Quantum free energy of scalar vibrations on a three-dimensional net with coordination 2, 4 and 6 at T = 1/10

The infinite net has sites A, B, C and D in each cell (r₁,r₂,r₃). The bonds are A–A(0,1,0), A–A(0,0,1), A–B, A–D(−1,0,0), B–B(0,0,1), B–C, C–D, D–D(0,0,1) and their translates, where a bare letter means cell 0. Each site has one displacement u, with mass 1. Bonds have energy ½κ(u − u′)², with κ = 1 on every bond. With ħ and Boltzmann's constant 1, bound W, the excess of the quantum over the classical free energy per mode.

Bounds are rounded outwards (lower ones down, upper ones up), and the gaps between them come from the printed numbers.

W is the mean of g = T ln(sinh y/y), y = 5√x, over the eigenvalues x = ω² of D, the matrix of force constants. As a sum of T ln(1 + x/ν²) over Matsubara frequencies ν, g(x) has derivatives of alternating sign. The absolute entries of D map the site weights (2, 1, 1, 1) to (22, 9, 4, 9), at most 11 times as much, so x ≤ 11.

Summing the squares in a row of Dᵏ gives the diagonal of D²ᵏ.
At A, D²: 6² + 6×1² = 42; D⁴: 42² + 4×12² + 2×10² + 8×2² + 10×1² = 2582; D⁶: 320² + 2×123² + 2×121² + 2×87² + 4×36² + 4×30² + 4×18² + 4×16² + 2×12² + 20×3² + 4×2² + 14×1² = 188680.
At B and D, D²: 4² + 4×1² = 20; D⁴: 20² + 10² + 2×8² + 6² + 2×2² + 8×1² = 680; D⁶: 112² + 87² + 2×56² + 33² + 2×30² + 2×16² + 14² + 2×12² + 3×10² + 8×3² + 2×2² + 12×1² = 30662.
At C, D²: 2² + 2×1² = 6; D⁴: 3×6² + 6×1² = 114; D⁶: 2×33² + 24² + 2×12² + 4×10² + 6×2² + 10×1² = 3476; D⁸: 2×188² + 114² + 2×112² + 4×78² + 4×34² + 2×24² + 4×18² + 2×16² + 4×14² + 16×3² + 2×2² + 18×1² = 141646.

For k = 0, 1, …, the moments mₖ = ⟨xᵏ⟩ begin 1, 4, 22, 142, 1014, 7794, 63370, 537982. The means of (11 − x)xᵏ begin 7, 22, 100, 548, 3360, 22364.

A Gauss, Radau or Lobatto rule replaces the spectrum by a few weighted nodes with the same moments up to order K, fixing none, one or both ends of x's range as nodes. The others are the roots of a polynomial that is orthogonal under the weight which vanishes at those ends. The rule integrates a Hermite interpolant of g, whose remainder has one sign, so rules with a node at 0 give lower bounds and the others upper bounds.
K = 1: Lobatto gives (7/11) g(0) + (4/11) g(11), so W ≥ 0.475.
   Gauss gives g(4), so W ≤ 0.701.
K = 2: Radau gives (3/11) g(0) + (8/11) g(11/2), so W ≥ 0.623.
   Radau gives (49/55) g(22/7) + (6/55) g(11) ≈ 0.534 + 0.143, so W ≤ 0.677.
K = 3: Lobatto gives (54/275) g(0) + 0.7499 g(50/11) + (42/781) g(11) ≈ 0 + 0.570 + 0.070, so W ≥ 0.640.
   Gauss, from the roots of x² − 9x + 14, gives (3/5) g(2) + (2/5) g(7) ≈ 0.2653 + 0.3981, so W ≤ 0.664.
K = 4: Radau, from the roots of 21x² − 233x + 536, gives (33/268) g(0) + 0.62705 g(3.256) + 0.24982 g(7.839) ≈ 0 + 0.3843 + 0.2665, so W ≥ 0.6508.
   Radau, from the roots of 54x² − 409x + 514, gives 0.48109 g(1.5909) + 0.49302 g(5.9832) + (66/2549) g(11) ≈ 0.18146 + 0.44536 + 0.03387, so W ≤ 0.6607.
K = 5: Lobatto, from the roots of 257x² − 2390x + 4462, gives 0.08871 g(0) + 0.5311 g(2.586) + 0.3629 g(6.713) + 0.01728 g(11) ≈ 0 + 0.2795 + 0.3520 + 0.0226, so W ≥ 0.6541.
   Gauss, from the roots of 33x³ − 492x² + 1975x − 1762, gives 0.37188 g(1.247) + 0.50625 g(4.868) + 0.12187 g(8.794) ≈ 0.1179 + 0.4019 + 0.1394, so W ≤ 0.6592.
K = 6: Radau, from the roots of 881x³ − 14568x² + 68627x − 83618, gives 0.05386 g(0) + 0.4186 g(1.890) + 0.44096 g(5.4764) + 0.08659 g(9.169) ≈ 0 + 0.1780 + 0.3769 + 0.1016, so W ≥ 0.6565.
   Radau, from the roots of 2177x³ − 28772x² + 102379x − 81162, gives 0.3252 g(1.110) + 0.4738 g(4.307) + 0.1912 g(7.800) + 0.009766 g(11) ≈ 0.0947 + 0.3480 + 0.2033 + 0.0128, so W ≤ 0.6588.

Gaps are relative to the last row's midpoint, W ≈ 0.658, and some odd K are skipped.
K | W ≥ | W ≤ | gap/W
6 | 0.6565 | 0.6588 | 0.35%
7 | 0.6572 | 0.6585 | 0.20%
8 | 0.65773 | 0.65835 | 0.094%
10 | 0.65800 | 0.65822 | 0.033%
12 | 0.658096 | 0.658167 | 0.011%
14 | 0.658130 | 0.658155 | 0.0038%
16 | 0.6581406 | 0.6581495 | 0.0014%
These rules and 16 exact moments took 0.2 s. The Wigner–Kirkwood series begins 5/3 − 275/36 + 44375/567 − 528125/504 ≈ −975.6, with growing terms. Over a range of T, K = 8 gives:
T | W ≥ | W ≤
2/5 | 0.340391 | 0.340393
1/5 | 0.509536 | 0.509591
1/10 | 0.65773 | 0.65835
1/20 | 0.7654 | 0.7672
1/40 | 0.8362 | 0.8389

Doubling the mass of every C changes the moments to 1, 15/4, 83/4, 135, 3883/4, …, and K = 16 then gives 0.618214 ≤ W′ ≤ 0.618228. The reduced isotopic partition-function ratio r per C has ln r = 4(W − W′)/T, so 1.59650 ≤ ln r ≤ 1.59742, where Bigeleisen and Mayer's first-order formula gives 4.17.